A particle in a wavy disc with the harmonics 3, 4 and 6

A hard wall follows (0.8ρ cos t, ρ sin t), with ρ = 1 + 0.05 cos 3t + 0.05 cos 4t − 0.05 cos 6t. Bound the lowest eigenvalue λ of the continuum −∇² inside.

Bounds, including those on the sums u and v, are rounded outwards (lower ones down, upper ones up). Percentages come from the printed bounds.

The area is 0.803π, so Faber–Krahn gives λ ≥ 7.201. In polar coordinates, these two sums solve −∇²ψ = k²ψ exactly, for k = 2.71 and 2.82:

u = J₀(2.71r) + 0.04 J₁(2.71r) cos θ − 0.27 J₂(2.71r) cos 2θ + 0.3 J₃(2.71r) cos 3θ + 0.32 J₄(2.71r) cos 4θ − 0.04 J₅(2.71r) cos 5θ − 17 J₆(2.71r) cos 6θ
v = J₀(2.82r) + 0.02 J₁(2.82r) cos θ − 0.18 J₂(2.82r) cos 2θ + 0.38 J₃(2.82r) cos 3θ + 0.1 J₄(2.82r) cos 4θ − 0.19 J₅(2.82r) cos 5θ − 12 J₆(2.82r) cos 6θ

Along the part of the wall that symmetry doesn't repeat, with each term rounded to four decimals and left out if that gives zero:

t | r, θ | u on the wall | v on the wall
0° | 0.840, 0.0° | 0.0683 + 0.0218 − 0.1106 + 0.0527 + 0.0172 − 0.0005 − 0.0426 = 0.0063 | 0.0188 + 0.0105 − 0.0767 + 0.0731 + 0.0062 − 0.0029 − 0.0376 = −0.0086
15° | 0.864, 18.5° | 0.0332 + 0.0202 − 0.0908 + 0.0318 + 0.0052 + 0.0180 = 0.0176 | −0.0165 + 0.0097 − 0.0628 + 0.0440 + 0.0019 + 0.0001 + 0.0158 = −0.0078
30° | 0.876, 35.8° | 0.0165 + 0.0171 − 0.0363 − 0.0174 − 0.0159 + 0.0006 + 0.0441 = 0.0087 | −0.0332 + 0.0082 − 0.0250 − 0.0240 − 0.0057 + 0.0035 + 0.0389 = −0.0373
45° | 0.828, 51.3° | 0.0857 + 0.0137 + 0.0239 − 0.0459 − 0.0148 + 0.0001 − 0.0242 = 0.0385 | 0.0364 + 0.0067 + 0.0166 − 0.0637 − 0.0053 + 0.0006 − 0.0214 = −0.0301
60° | 0.835, 65.2° | 0.0762 + 0.0092 + 0.0712 − 0.0500 − 0.0027 − 0.0004 − 0.0351 = 0.0684 | 0.0267 + 0.0044 + 0.0494 − 0.0694 − 0.0010 − 0.0023 − 0.0310 = −0.0232
75° | 0.978, 77.9° | −0.1197 + 0.0038 + 0.1144 − 0.0434 + 0.0190 − 0.0009 + 0.0296 = 0.0028 | −0.1671 + 0.0018 + 0.0779 − 0.0595 + 0.0067 − 0.0050 + 0.0260 = −0.1192
90° | 1.100, 90.0° | −0.2535 + 0.1312 + 0.0414 + 0.1872 = 0.1063 | −0.2927 + 0.0875 + 0.0146 + 0.1633 = −0.0273
105° | 1.047, 102.1° | −0.2006 − 0.0033 + 0.1182 + 0.0497 + 0.0237 + 0.0012 + 0.0431 = 0.0320 | −0.2440 − 0.0015 + 0.0796 + 0.0677 + 0.0084 + 0.0067 + 0.0377 = −0.0454
120° | 0.930, 114.8° | −0.0585 − 0.0083 + 0.0786 + 0.0637 − 0.0039 + 0.0007 − 0.0642 = 0.0081 | −0.1075 − 0.0039 + 0.0539 + 0.0877 − 0.0014 + 0.0038 − 0.0565 = −0.0239
135° | 0.892, 128.7° | −0.0069 − 0.0129 + 0.0257 + 0.0543 − 0.0191 − 0.0002 − 0.0368 = 0.0041 | −0.0564 − 0.0062 + 0.0177 + 0.0750 − 0.0068 − 0.0009 − 0.0324 = −0.0100
150° | 0.876, 144.2° | 0.0165 − 0.0171 − 0.0363 + 0.0174 − 0.0159 − 0.0006 + 0.0441 = 0.0081 | −0.0332 − 0.0082 − 0.0250 + 0.0240 − 0.0057 − 0.0035 + 0.0389 = −0.0127
165° | 0.806, 161.5° | 0.1184 − 0.0212 − 0.0845 − 0.0271 + 0.0041 + 0.0122 = 0.0019 | 0.0695 − 0.0103 − 0.0588 − 0.0377 + 0.0015 − 0.0001 + 0.0108 = −0.0251
180° | 0.760, 180.0° | 0.1896 − 0.0229 − 0.0988 − 0.0416 + 0.0121 + 0.0003 − 0.0242 = 0.0145 | 0.1422 − 0.0113 − 0.0691 − 0.0580 + 0.0043 + 0.0018 − 0.0214 = −0.0115

A fine grid with a bound on the second derivative proves u ≥ 0.0016 and v ≤ −0.0062 on the whole wall. As v(0) = 1, a nodal domain of v lies inside, so λ ≤ 2.82² = 7.9524. If u were negative somewhere inside, that nodal domain would have the level 2.71², and so by Faber–Krahn an area of at least 0.7874π. For r ≤ 0.15, |Jₘ(x)| ≤ (x/2)ᵐ/m! gives u ≥ J₀(0.4065) − 0.015 > 0. The remaining area 0.7805π is too small. So u is positive, and by Barta λ ≥ 2.71² = 7.3441. Linear programs for the coefficients, which must leave a margin for the gaps in the grid, give:

highest order | lower | upper | gap/upper | time
0 | 4.7 | 10.1 | 53% | 0.2 s
1 | 4.77 | 9.13 | 48% | 0.6 s
2 | 6.58 | 9.12 | 28% | 0.4 s
4 | 6.77 | 8.33 | 19% | 0.5 s
7 | 7.38 | 7.84 | 5.9% | 0.8 s
11 | 7.47 | 7.74 | 3.5% | 1.1 s
17 | 7.558 | 7.651 | 1.2% | 1.6 s

The best lower bound, 7.558, beats Faber–Krahn by 5.0%.